Confining the equilibrium size of ³Πu in two electrons on two charges 3/2

Two electrons move in the continuum around fixed point charges: X(1) and X(2) are a distance R apart. In atomic units Ĥ = h₁ + h₂ + 1/r₁₂ + C/R, with h = −∇²/2 − (3/2)/r_X(1) − (3/2)/r_X(2). Here C/R is the centres' exact repulsion, so C is 2.25. The point group is D∞h, of whose rotations about the z axis only multiples of 45° are used to sort the states. E(R) is the lowest level in ³Πu (transforming like x) or ³Φu. Where is its minimum?

Bounds are rounded outwards (lower ones down, upper ones up), and each chord's constant term comes from its rounded slope. Gaps and the percentage come from the printed numbers, and the gaps are rounded up.

At each size, h is replaced by certified lower bounds on its levels, and 1/r₁₂ by the smaller (Q r₁₂ Q)⁻¹ on a set Q of orbital pairs. That is Bazley's lower bound on E, and it also gives a ρ below the next level. A normalized ψ of K correlated Gaussians gives the upper bound λ, with residual r = (Ĥ − λ)ψ. For a shift c that makes Ĥ + c positive, (Ĥ − E)(Ĥ − ρ)/(Ĥ + c) ≥ 0. This weighted form of Temple's inequality puts E within the gap μ(ρ + c)/(ρ − λ) of λ, for a certified μ ≥ ⟨r|(Ĥ + c)⁻¹|r⟩, rounded up far enough to cover the rounding of λ. An uncertified scan with a small basis locates the well and guides the choice of sizes. At R = 2.15, where ρ = −1.171 and c = 6.354:

K | λ | weighted gap
8 | −1.3877 | 0.00629·5.183/0.2167 ≤ 0.1505
16 | −1.3904 | 0.00115·5.183/0.2194 ≤ 0.0272
32 | −1.39098 | 0.000112·5.183/0.21998 ≤ 0.00264
64 | −1.391025 | 1.49×10⁻⁵·5.183/0.220025 ≤ 0.000351
128 | −1.391028 | 8.10×10⁻⁶·5.183/0.220028 ≤ 0.000191
256 | −1.3910314 | 1.14×10⁻⁶·5.183/0.2200314 ≤ 0.0000269

The well's lowest upper bound is U = −1.3910314, at R = 2.15. Other sizes, each with its own c, can do with fewer Gaussians where they lie well above that:

R | Bazley | ρ | K | λ | weighted gap | best lower bound L | seconds
0.8 | −0.7785 | −0.484 | 8 | −0.7723 | 0.00531·7.104/0.2883 ≤ 0.1309 | −0.7785 | 9.0
1.5 | −1.3471 | −1.071 | 32 | −1.34042 | 9.86×10⁻⁵·5.429/0.26942 ≤ 0.00199 | −1.34241 | 11
1.85 | −1.3897 | −1.127 | 64 | −1.383861 | 1.44×10⁻⁵·5.257/0.256861 ≤ 0.000295 | −1.384156 | 14
2.02 | −1.3958 | −1.141 | 128 | −1.3899261 | 3.78×10⁻⁶·5.146/0.2489261 ≤ 0.0000782 | −1.3900043 | 26
2.09 | −1.3961 | −1.168 | 256 | −1.3908201 | 1.52×10⁻⁶·5.156/0.2228201 ≤ 0.0000352 | −1.3908553 | 77
2.12 | −1.3966 | −1.169 | 256 | −1.3909837 | 8.61×10⁻⁷·5.17/0.2219837 ≤ 0.0000201 | −1.3910038 | 77
2.15 | −1.3963 | −1.171 | 256 | −1.3910314 | 1.14×10⁻⁶·5.183/0.2200314 ≤ 0.0000269 | −1.3910583 | 74
2.18 | −1.3964 | −1.171 | 256 | −1.3909736 | 8.85×10⁻⁷·4.997/0.2199736 ≤ 0.0000202 | −1.3909938 | 77
2.215 | −1.3962 | −1.172 | 256 | −1.3907848 | 1.16×10⁻⁶·5.213/0.2187848 ≤ 0.0000277 | −1.3908125 | 68
2.3 | −1.3948 | −1.173 | 128 | −1.3898617 | 4.22×10⁻⁶·5.049/0.2168617 ≤ 0.0000983 | −1.3899600 | 27
2.5 | −1.3906 | −1.174 | 64 | −1.385867 | 1.81×10⁻⁵·5.126/0.211867 ≤ 0.000438 | −1.386305 | 15
2.9 | −1.3801 | −1.176 | 64 | −1.374935 | 2.09×10⁻⁵·5.049/0.198935 ≤ 0.000531 | −1.375466 | 13
3.6 | −1.3630 | −1.194 | 32 | −1.35971 | 0.000154·5.181/0.16571 ≤ 0.00482 | −1.3630 | 11
4.1 | −1.3580 | −1.196 | 16 | −1.3547 | 0.00119·5.256/0.1587 ≤ 0.0395 | −1.3580 | 9.8
4.4 | −1.3576 | −1.188 | 128 | −1.354883 | 4.36×10⁻⁶·5.301/0.166883 ≤ 0.000139 | −1.355022 | 32
4.7 | −1.3574 | −1.200 | 16 | −1.3549 | 0.000986·5.322/0.1549 ≤ 0.0339 | −1.3574 | 13
6 | −1.3644 | −1.294 | 8 | −1.3609 | 0.00329·5.331/0.0669 ≤ 0.2622 | −1.3644 | 11

Scaling lengths by R turns R²Ĥ into a kinetic energy plus R times a fixed potential, so R²E is concave and lies above its chords. Between sizes a and b, R²(E − U) is therefore at least its own chord less |U|(R − a)(b − R). Give each size with L > U the reach w = R√((L − U)/|U|), rounded down. By Cauchy–Schwarz, E stays above U between two sizes whose reaches add up to more than the step between them:

R | L − U | w | w + next w, against the step
0.8 | 0.6125314 | 0.53 | 0.81 > 0.7
1.5 | 0.0486214 | 0.28 | 0.41 > 0.35
1.85 | 0.0068754 | 0.13 | 0.1848 > 0.17
2.02 | 0.0010271 | 0.0548 | 0.0783 > 0.07
2.09 | 0.0001761 | 0.0235 | 0.03294 > 0.03
2.12 | 0.0000276 | 0.00944 | —
2.15 | −0.0000269 | no reach | —
2.18 | 0.0000376 | 0.0113 | 0.039 > 0.035
2.215 | 0.0002189 | 0.0277 | 0.0915 > 0.085
2.3 | 0.0010714 | 0.0638 | 0.2088 > 0.2
2.5 | 0.0047264 | 0.145 | 0.451 > 0.4
2.9 | 0.0155654 | 0.306 | 0.817 > 0.7
3.6 | 0.0280314 | 0.511 | 1.142 > 0.5
4.1 | 0.0330314 | 0.631 | 1.338 > 0.3
4.4 | 0.0360094 | 0.707 | 1.437 > 0.3
4.7 | 0.0336314 | 0.73 | 1.56 > 1.3
6 | 0.0266314 | 0.83 | —

For small R, uniting the centres and dropping the electrons' repulsion (1s 2s, charge 3) gives E ≥ −5.625 + 2.25/R, which is at least −1.13 up to R = 0.5. Its reach there is 0.216, and 0.746 > 0.3 joins it to R = 0.8. Over R ≤ 6, then, E is lowest between R = 2.12 and 2.18 (±1.4%), which proves a local minimum. The chords there, rounded down to R²E ≥ 6.3579981 − 5.9479838R and 6.4979223 − 6.0130648R, keep E above −1.391103 and −1.391097, so that minimum is in [−1.391103, −1.3910314]. E is at least −1.355022 at R = 4.4 and down to −1.3609 or less at 6, so a barrier separates the well from the latter size. Scaling a trial function of kinetic energy T from its own size a gives E(R) ≤ T(a/R)² + (λ − T)(a/R). That is weakest between R = 4.7 and 6, where T = 1.3716 and 1.4033, and keeps E below −1.335 all the way. So the barrier is between 0.0360094 and 0.056103 high. The minimum is at least 0.858897 above separated centres with one 1s electron on a charge 3/2 and one 1s electron on another charge 3/2 (−9/8 − 9/8 = −2.25). Bazley's bounds alone first exceed U at R = 1.85 and 2.5, going outwards.